An exciton in one subband of a thick well in a magnetic field

The attraction v is the mean of 1/√(r² + z²) over a Gaussian separation z with standard deviation w = 0.1. In excitonic units the relative motion in the continuum plane has H = −½∇² + V, with V = −v + 0.0078125r² for equal masses and zero pseudomomentum in a field B = 0.25. Enclose E, the lowest level with angular momentum m = 0.

Bounds are rounded outwards (lower ones down, upper ones up), and coefficients so as to lower each tangent and raise the parabola. Gaps and percentages come from the printed numbers.

Near 0, v ≈ 7.979 ln(0.2119/r), and far out v ≈ 1/r − 0.005/r³. Since V ≥ −1/r, the Coulomb level with no nodes, n = 1/2, gives E ≥ −1²/(2·0.5²) = −2. V is convex in 1/r, so it lies above its tangent at r = 0.29, −0.276 − 0.8715/r. Hence E ≥ −0.276 − 0.8715²/(2·0.5²) ≥ −1.796. V is concave in r², so it lies below the parabola −1.487 + 0.5006r² that touches at r = 1. Its frequency is ω = √1.0012, so E ≤ −1.487 + ω ≤ −0.486.

The positive function ψ = (r + 0.074)^(0.1184) exp(−1.71r) has
  Hψ/ψ = V − 1.46205 + 0.055/r + 1.002464/(r + 0.074) + 0.05219072/(r + 0.074)².
Interval arithmetic shows that this exceeds −1.43 everywhere, so by Barta's theorem E does too.
Some values, each from the unrounded v:
r | r·v | V | tangent | parabola | Hψ/ψ
0.02 | 0.380 | −19.0 | −43.9 | −1.49 | −1.17
0.06 | 0.663 | −11.0 | −14.8 | −1.49 | −1.21
0.2 | 0.913 | −4.57 | −4.63 | −1.47 | −1.40
0.3 | 0.954 | −3.18 | −3.18 | −1.44 | −1.41
0.5 | 0.982 | −1.96 | −2.02 | −1.36 | −1.41
0.6 | 0.987 | −1.64 | −1.73 | −1.31 | −1.41
1 | 0.995 | −0.987 | −1.15 | −0.986 | −1.42
2 | 0.999 | −0.468 | −0.712 | 0.515 | −1.41
3 | 0.999 | −0.263 | −0.567 | 3.02 | −1.37

Temple's E ≥ ⟨H⟩ − variance/(ρ − ⟨H⟩) needs a floor ρ under all but one level of m = 0. The tangent at r = 2, with n = 3/2, gives 0.0925 − 1.122²/(2·1.5²) ≥ −0.1873. That is used as ρ. The trial φ = (1 + 2.8r)exp(−2.8r) has Hφ = (7.84 − 10.976r)exp(−2.8r) + Vφ, so ⟨H⟩ ≈ 1.307 − 2.665 + 0.003 = −1.355, the first term being kinetic, with variance 1.02. Subtracting 1.02/1.17 gives E ≥ −2.23.

Lehmann's and Ritz's bounds from (1 + αr)exp(−αr), with a geometric sequence of α chosen afresh in each row. The moments (uncertified) are Ritz's, and the variance is that of the mixture with the highest Temple bound. Gaps are relative to the last ⟨v⟩.
functions | first α | ratio | ⟨r⟩ | ⟨v⟩ | variance | lower | upper | gap/⟨v⟩ | seconds, given the α
1 | 2.8 | – | 0.556 | 2.66 | 1.0 | −2.23 | −1.35 | 0.35 | 0.03
2 | 2.3 | 3 | 0.629 | 2.51 | 0.15 | −1.53 | −1.39 | 0.056 | 0.02
3 | 2.3 | 3 | 0.630 | 2.51 | 0.023 | −1.418 | −1.398 | 0.0081 | 0.02
5 | 2 | 2 | 0.649 | 2.48 | 0.0068 | −1.4058 | −1.4003 | 0.0022 | 0.03
8 | 2 | 2 | 0.649 | 2.48 | 4.1e-4 | −1.40067 | −1.40040 | 1.1e-4 | 0.04
12 | 0.5 | 2 | 0.648 | 2.48 | 3.0e-4 | −1.400521 | −1.400426 | 3.8e-5 | 0.06
17 | 2 | 1.5 | 0.647 | 2.48 | 2.1e-5 | −1.4004533 | −1.4004453 | 3.2e-6 | 0.09

So −1.4004533 ≤ E ≤ −1.4004453. Half of the variance comes from r < 0.037 with one function, and from r < 2.3 with 17. Relative to ⟨v⟩, the earlier lower bounds fall short of the best upper one by 24% (Coulomb), 16% (tangent) and 1.2% (Barta).

Varying w:
w | tangent | parabola | lower | upper
0.035 | −1.964 | −0.491 | −1.6971 | −1.6969
0.07 | −1.88 | −0.488 | −1.5153 | −1.5151
0.1 | −1.796 | −0.486 | −1.4005 | −1.4004
0.14 | −1.686 | −0.481 | −1.2817 | −1.2816
0.28 | −1.378 | −0.46 | −1.0185 | −1.0184